Closed-walk bounds for the Kitaev model on the doubly decorated honeycomb lattice, K = (1, 1)

Spins 1/2, with their three Pauli matrices Γ, sit on the infinite honeycomb lattice with two extra sites in a row on every bond. Its 2D cell has eight sites (A1, A2, B1 to B6), and B6(−1,0) is B6 shifted by (−1,0) cells. Each cell's nine bonds form two symmetry classes:
class 1, K₁ = 1: A1–B1, A1–B2, A1–B3, A2–B4, A2–B5, A2–B6 (making three-arm stars)
class 2, K₂ = 1: B1–B4, B2–B6(−1,0), B3–B5(0,−1) (making dimers)
A site uses a different Γ for each of its bonds in H = Σ K ΓᵢΓⱼ. Bound the ground-state energy per site, e, without assuming a flux sector.

Bounds are rounded outwards (lower ones down, upper ones up). Gaps come from the printed bounds.

Kitaev's mapping turns H into free Majorana fermions with conserved bond signs uᵢⱼ = −uⱼᵢ = ±1. For the best signs, e = −⟨|ε|⟩/2, averaged over the eigenvalues ε of Mᵢⱼ = iKuᵢⱼ. Row sums show |ε| ≤ 3. The moments μₙ = ⟨εⁿ⟩ count closed walks, and odd loops cancel against their reverses. Let w₁ be the mean product of iu around these loops, from −1 (π flux) to 1:
w₁: A1–B1–B4–A2–B6–B2(1,0)–A1(1,0)–B3(1,0)–B5(1,−1)–A2(1,−1)–B4(1,−1)–B1(1,−1)–A1(1,−1)–B2(1,−1)–B6(0,−1)–A2(0,−1)–B5(0,−1)–B3, one 18-site loop a cell
With ΣK² = 3 at A1 and 2 at B1,
  μ₂ = 9/4
  μ₄ = 33/4
  μ₆ = 69/2
  μ₈ = 609/4
  μ₁₀ = 2769/4
  μ₁₂ = 6423/2
  μ₁₄ = 60489/4
  μ₁₆ = 288129/4
  μ₁₈ = 692547/2 + (9/2)w₁
  μ₂₀ = 6708273/4 + 120w₁

Cauchy–Schwarz gives e ≥ −√μ₂/2 ≥ −0.7500. An even polynomial that touches t = |ε| from above at 1 and 2 uses more:
  44 + 75t² − 12t⁴ + t⁶ − 108t = (t − 1)²(t − 2)²(11 + 6t + t²) ≥ 0.
Averaging gives 108⟨|ε|⟩ ≤ 593/4 for any flux. So e ≥ −593/864 > −0.6864.

For a trial sector, take u = 1 along each bond as listed. Then w₁ = 1, and this sector has μ₄ = 33/4 and μ₆ = 69/2. Hölder's inequality gives e ≤ −√(μ₂³/μ₄)/2 ≤ −0.5875, and polynomials under |ε| of degree 8, 12, 16, 20 and 60 give −0.6396, −0.6545, −0.6580, −0.6615 and −0.6672. An uncertified band sum is −0.6676.

Any even polynomial above |ε| on [0, 3] bounds e from below once every loop is given its worst flux. A linear program picks one of each degree, and Sturm's theorem checks it. An entry keeps the bound of an earlier polynomial, of the same or a lower degree, where that is higher. The last two columns describe the uncertified optimum.
degree | loop types | e ≥ | relative gap to −0.6672 | touches at t | w₁
2 | 0 | −0.7500 | 12% | 1.5 | –
4 | 0 | −0.7212 | 8.1% | 1.3, 3.0 | –
6 | 0 | −0.6844 | 2.6% | 0.8, 2.1 | –
8 | 0 | −0.6816 | 2.2% | 0.8, 2.0, 3.0 | –
10 | 0 | −0.6756 | 1.3% | 0.6, 1.6, 2.2 | –
12 | 0 | −0.6747 | 1.1% | 0.6, 1.5, 2.2, 3.0 | –
14 | 0 | −0.6712 | 0.60% | 0.5, 1.1, 1.9, 2.2 | –
16 | 0 | −0.6706 | 0.51% | 0.4, 1.1, 1.9, 2.2, 3.0 | –
18 | 1 | −0.6692 | 0.30% | 0.3, 1.0, 1.7, 2.1, 2.2 | 1
20 | 1 | −0.6691 | 0.28% | 0.3, 1.0, 1.7, 2.0, 2.2, 3.0 | 1

The best lower bound is the table's entry for degree 20, from a separate polynomial that isn't printed. So −0.6691 ≤ e ≤ −0.6672. The 0.0019 between the bounds is too wide for this energy argument to fix the sign of w₁.